Critical couplings of the tail ln(r)/r⁸ outside a hard core, from Birman–Schwinger traces

In the continuum in three dimensions, H = −∇² − g v(r) (ħ = 1, mass ½), with v(r) = ln(r)/r⁸ outside a hard core at r = 1, where the wavefunction vanishes. Bound states with ℓ = 0 appear at couplings g₁ < g₂ < …. Bound the first two from the sums Tₙ = Σⱼ gⱼ⁻ⁿ, then repeat for ℓ = 1 and for ℓ = 2.

Bounds are rounded outwards (lower ones down, upper ones up). Percentages come from the printed numbers.

At zero energy the decaying radial function is f/r, with f″ = −g v f and f(∞) = 1. It fits the core when the Jost function D(g) = f(1) vanishes. In f = Σ(−g)ⁿfₙ, with f₀ = 1, the step from v fₙ to fₙ₊₁ turns r^(−p) into r^(2−p)/((p − 2)(p − 1)). Logarithms follow by differentiating in p. With D = Σ(−g)ⁿdₙ:

v f₀ = ln(r)/r⁸
f₁ = 13/(1764r⁶) + ln(r)/(42r⁶)
d₁ = 13/1764 ≈ 0.007369615
d₂ = 1877/139518288, d₃ ≈ 1.088994×10⁻⁸, d₄ ≈ 4.953824×10⁻¹², d₅ ≈ 1.441594×10⁻¹⁵

Decimals are shown rounded, and later steps use unrounded values. D is the determinant Π(1 − g/gⱼ) of a positive kernel, so T₁ = d₁, T₂ = d₁T₁ − 2d₂, and so on by Newton's identities:

T₂ = 169/3111696 − 1877/69759144 = 62449/2278798704 ≈ 0.000027404351
T₃ = 62449/309215454912 − 1877/18931558464 + 3564047/109092976862688 ≈ 1.3548270×10⁻⁷
T₄ ≈ 9.9845525×10⁻¹⁰ − 3.6868261×10⁻¹⁰ + 8.0254639×10⁻¹¹ − 1.9815295×10⁻¹¹ ≈ 6.9021198×10⁻¹⁰
T₅ ≈ 3.5330207×10⁻¹²

Positivity means Tₙ^(−1/n) < g₁ < Tₙ₋₁/Tₙ. By Bonferroni's inequalities, the first zero of D cut off at order n is a lower bound for odd n and an upper one for even n. A validated node count gives 195.16000 < g₁ < 195.16001, and brackets give each printed bound's relative error, from the middle of that interval.

n | Tₙ^(−1/n) | Tₙ₋₁/Tₙ | zero at order n
1 | 135 (31%) | none | 135 (31%)
2 | 191.0 (2.1%) | 269 (38%) | 248 (27%)
3 | 194.70 (0.24%) | 202.3 (3.7%) | 193.1 (1.1%)
4 | 195.098 (0.032%) | 196.3 (0.58%) | 195.29 (0.067%)
5 | 195.1509 (0.0047%) | 195.37 (0.11%) | 195.1551 (0.0025%)

Four traces also define a 2×2 Ritz problem, (T₁ − gT₂)(T₃ − gT₄) = (T₂ − gT₃)², or g² − 2456.469g + 442479.5 = 0. Its roots G₁ ≈ 195.723 and G₂ ≈ 2260.7 give g₁ ≤ 195.73, 2.0 times closer than T₃/T₄, and g₂ ≤ 2261. Taking G₂⁻⁴ ≈ 3.83×10⁻¹⁴ out of T₄ raises that trace's bound from 195.0987 to g₁ ≥ 195.1014, which removes 4.4% of its error. Taking G₁⁻² ≈ 0.000026105 out of T₂ gives g₂ ≥ 877, which is 16% below the node count's g₂ ≈ 1044.0.

For ℓ = 1, the divisor is (p − 2)(p + 1):
v f₀ = ln(r)/r⁸
f₁ = 5/(972r⁶) + ln(r)/(54r⁶)
d₁ = 5/972 ≈ 0.005144033
v f₁ = 5 ln(r)/(972r¹⁴) + ln²(r)/(54r¹⁴)
f₂ = 17/(2187000r¹²) + 13 ln(r)/(218700r¹²) + ln²(r)/(9720r¹²)
d₂ = 17/2187000 ≈ 7.773205×10⁻⁶
d₃ ≈ 5.539675×10⁻⁹, d₄ ≈ 2.290020×10⁻¹²
T₂ = 25/944784 − 17/1093500 = 1289/118098000 ≈ 0.00001091466
T₃ = 1289/22958251200 − 17/425152800 + 508937/30623756184000 ≈ 3.277879×10⁻⁸
T₄ ≈ 1.686152×10⁻¹⁰ − 8.484192×10⁻¹¹ + 2.849627×10⁻¹¹ − 9.160080×10⁻¹² ≈ 1.031095×10⁻¹⁰
Then g² − 3387.816g + 971141.2 = 0, so 313.82 ≤ g₁ ≤ 316.2 and, from T₂, 1047 ≤ g₂ ≤ 3072.

For ℓ = 2, the divisor is (p − 2)(p + 3):
v f₀ = ln(r)/r⁸
f₁ = 17/(4356r⁶) + ln(r)/(66r⁶)
d₁ = 17/4356 ≈ 0.003902663
d₂ = 3847/770437008, d₃ ≈ 3.162262×10⁻⁹, d₄ ≈ 1.193442×10⁻¹²
T₂ = 289/18974736 − 3847/385218504 ≈ 5.244238×10⁻⁶
T₃ = 162961/7962330518208 − 3847/197413153344 + 6136049/646799588267184 ≈ 1.046623×10⁻⁸
T₄ ≈ 4.0846172×10⁻¹¹ − 2.6185898×10⁻¹¹ + 1.2341242×10⁻¹¹ − 4.773769×10⁻¹² ≈ 2.222775×10⁻¹¹
Then g² − 4534.833g + 1899355 = 0, so 460.56 ≤ g₁ ≤ 467.0 and, from T₂, 1233 ≤ g₂ ≤ 4068.

In these two cases node counts give g₁ ≈ 314.10 and 461.44, and g₂ ≈ 1295.3 and 1577.7, so g₂/g₁ goes from 5.35 to 4.12 and 3.42. Bargmann's 1/T₁ now falls short of g₁ by 38% and 44%, and T₂^(−1/2) by 3.6% and 5.4%. Since 467.0 < 877, the first ℓ = 2 level binds before the second ℓ = 0 level.